Weighted Anderson clusters for a spin-(½, ½, 1, 1) Heisenberg strip with four sites, one square and three hexagons per cell

Each cell n ∈ ℤ has spins aₙ, bₙ, cₙ and dₙ of lengths ½, ½, 1 and 1 (ħ = 1), and

H = Σₙ [−aₙ·bₙ − aₙ·aₙ₊₁ − bₙ·bₙ₊₁ + bₙ·dₙ + cₙ·aₙ₊₁ − dₙ·cₙ₊₁].

Bound the ground-state energy per cell, e, by sharing each coupling among its copies in a finite cluster, equally and then optimally.

Gaps and percentage ranges come from the printed, rounded bounds, and the ranges are rounded outwards (lower ends down, upper ends up).

If the translates of K add up to H, then e is at least K's lowest level. All bounds are verified and rounded outwards. On the consecutive sites a₁, b₁, c₁, d₁, a₂, b₂, c₂ (written a₁…c₂), equal shares give

K = −(1/2) (a₁·b₁ + a₂·b₂) − a₁·a₂ − b₁·b₂ + b₁·d₁ + c₁·a₂ − d₁·c₂.

The lowest sectors of K begin at −3.246 for total spin 0 (13 multiplets), −3.455 for 1 (30), −3.258 for 2 (29) and −2.921 for 3 (17). So e ≥ −3.455.

On b₁…a₃, equal shares give

K = −a₂·b₂ − a₂·a₃ − b₁·b₂ + (1/2) (b₁·d₁ + b₂·d₂ + c₁·a₂ + c₂·a₃) − d₁·c₂.

The lowest sectors of K begin at −3.005 for total spin 0 (30 multiplets), −3.111 for 1 (72), −3.259 for 2 (76) and −2.769 for 3 (52). So e ≥ −3.259.

The lowest multiplet has ⟨b₁·d₁⟩ = −0.82 and ⟨b₂·d₂⟩ = −0.87; ⟨c₁·a₂⟩ = −0.87 and ⟨c₂·a₃⟩ = −0.82. To first order, moving part of a positive coupling to a copy with a higher mean raises the level. Optimizing and rounding gives

K = −a₂·b₂ − a₂·a₃ − b₁·b₂ + 0.6 b₁·d₁ + 0.4 b₂·d₂ + 0.4 c₁·a₂ + 0.6 c₂·a₃ − d₁·c₂.

The lowest sectors of K begin at −2.998 for total spin 0, −3.111 for 1, −3.253 for 2 and −2.784 for 3. So e ≥ −3.253.

Matrix-product states of bond dimension χ give e ≤ −2.925 (χ = 2), −3.128 (χ = 4), −3.153 (χ = 8), −3.157 (χ = 16) and −3.158 (χ = 32 to 48). For 10 of the 14 clusters tried, picked by their results, the table has the lower bound with equal shares, that level's total spin, and the bound with optimized shares. A gap is the distance to −3.158 as a fraction of |e| ≈ 3.158.

cluster | spins | states | equal shares | total spin | gap | optimized | gap | time
a₁…c₂ | 7 | 432 | −3.455 | 1 | 9.4% | −3.454 | 9.4% | 0.03 s
a₁…d₂ | 8 | 1296 | −3.406 | 2 | 7.9% | −3.382 | 7.1% | 0.05 s
b₁…a₃ | 8 | 1296 | −3.259 | 2 | 3.2% | −3.253 | 3.0% | 0.06 s
c₁…b₃ | 8 | 1296 | −3.406 | 2 | 7.9% | −3.382 | 7.1% | 0.06 s
d₁…c₃ | 8 | 1296 | −3.387 | 2 | 7.3% | −3.387 | 7.3% | 0.02 s
a₁…a₃ | 9 | 2592 | −3.298 | 3/2 | 4.4% | −3.253 | 3.0% | 0.2 s
b₁…b₃ | 9 | 2592 | −3.298 | 3/2 | 4.4% | −3.253 | 3.0% | 0.2 s
b₁…c₃ | 10 | 7776 | −3.279 | 5/2 | 3.8% | −3.239 | 2.6% | 0.3 s
a₁…c₃ | 11 | 15552 | −3.300 | 2 | 4.5% | −3.239 | 2.6% | 0.9 s
d₁…b₄ | 11 | 15552 | −3.300 | 2 | 4.5% | −3.239 | 2.6% | 0.9 s

So −3.239 ≤ e ≤ −3.158. The lower bound comes from the row d₁…b₄, whose shares are listed below. On b₁…b₃ optimizing gains 0.045. With the rest kept equal, reweighting aₙ·bₙ and bₙ·bₙ₊₁ alone recovers 88% of the unrounded gain; bₙ·dₙ and cₙ·aₙ₊₁ alone, 33% (separate gains need not add up).

On d₁…b₄, the rounded shares below, listed from left to right, prove e ≥ −3.239. At the optimum, some state of the lowest level gives all copies of a term one mean. The means are uncertified.

term | copies' means at equal shares | new shares | common mean at the optimum | trial state
aₙ·bₙ | 0.21, 0.17, 0.21 | −0.04, −0.97, 0.01 | 0.204 | 0.195
aₙ·aₙ₊₁ | 0.23, 0.19 | 0.03, −1.03 | 0.210 | 0.195
bₙ·bₙ₊₁ | 0.17, 0.23 | −0.99, −0.01 | 0.204 | 0.195
bₙ·dₙ | −0.88, −0.92 | 0.57, 0.43 | −0.856 | −0.824
cₙ·aₙ₊₁ | −0.83, −0.88 | 0.56, 0.44 | −0.831 | −0.824
dₙ·cₙ₊₁ | 0.96, 0.91 | −0.32, −0.68 | 0.933 | 0.925

The classical energy is −2.75, so fluctuations deepen it by 14.8 to 17.8%. Linear spin-wave theory gives −3.0743, above [−3.239, −3.158].

With coupling J on aₙ·bₙ, aₙ·aₙ₊₁, bₙ·bₙ₊₁ and dₙ·cₙ₊₁, the cluster b₁…a₃ has these rounded best shares. The upper bounds use χ ≤ 16.

J | equal-share bound | shares of bₙ·dₙ | cₙ·aₙ₊₁ | e ≥ | e ≤
−0.25 | −2.212 | 0.7, 0.3 | 0.3, 0.7 | −2.208 | −2.187
−0.5 | −2.520 | 0.6, 0.4 | 0.4, 0.6 | −2.514 | −2.462
−1.5 | −4.067 | 0.6, 0.4 | 0.4, 0.6 | −4.063 | −3.943
−2 | −4.903 | 0.55, 0.45 | 0.45, 0.55 | −4.899 | −4.765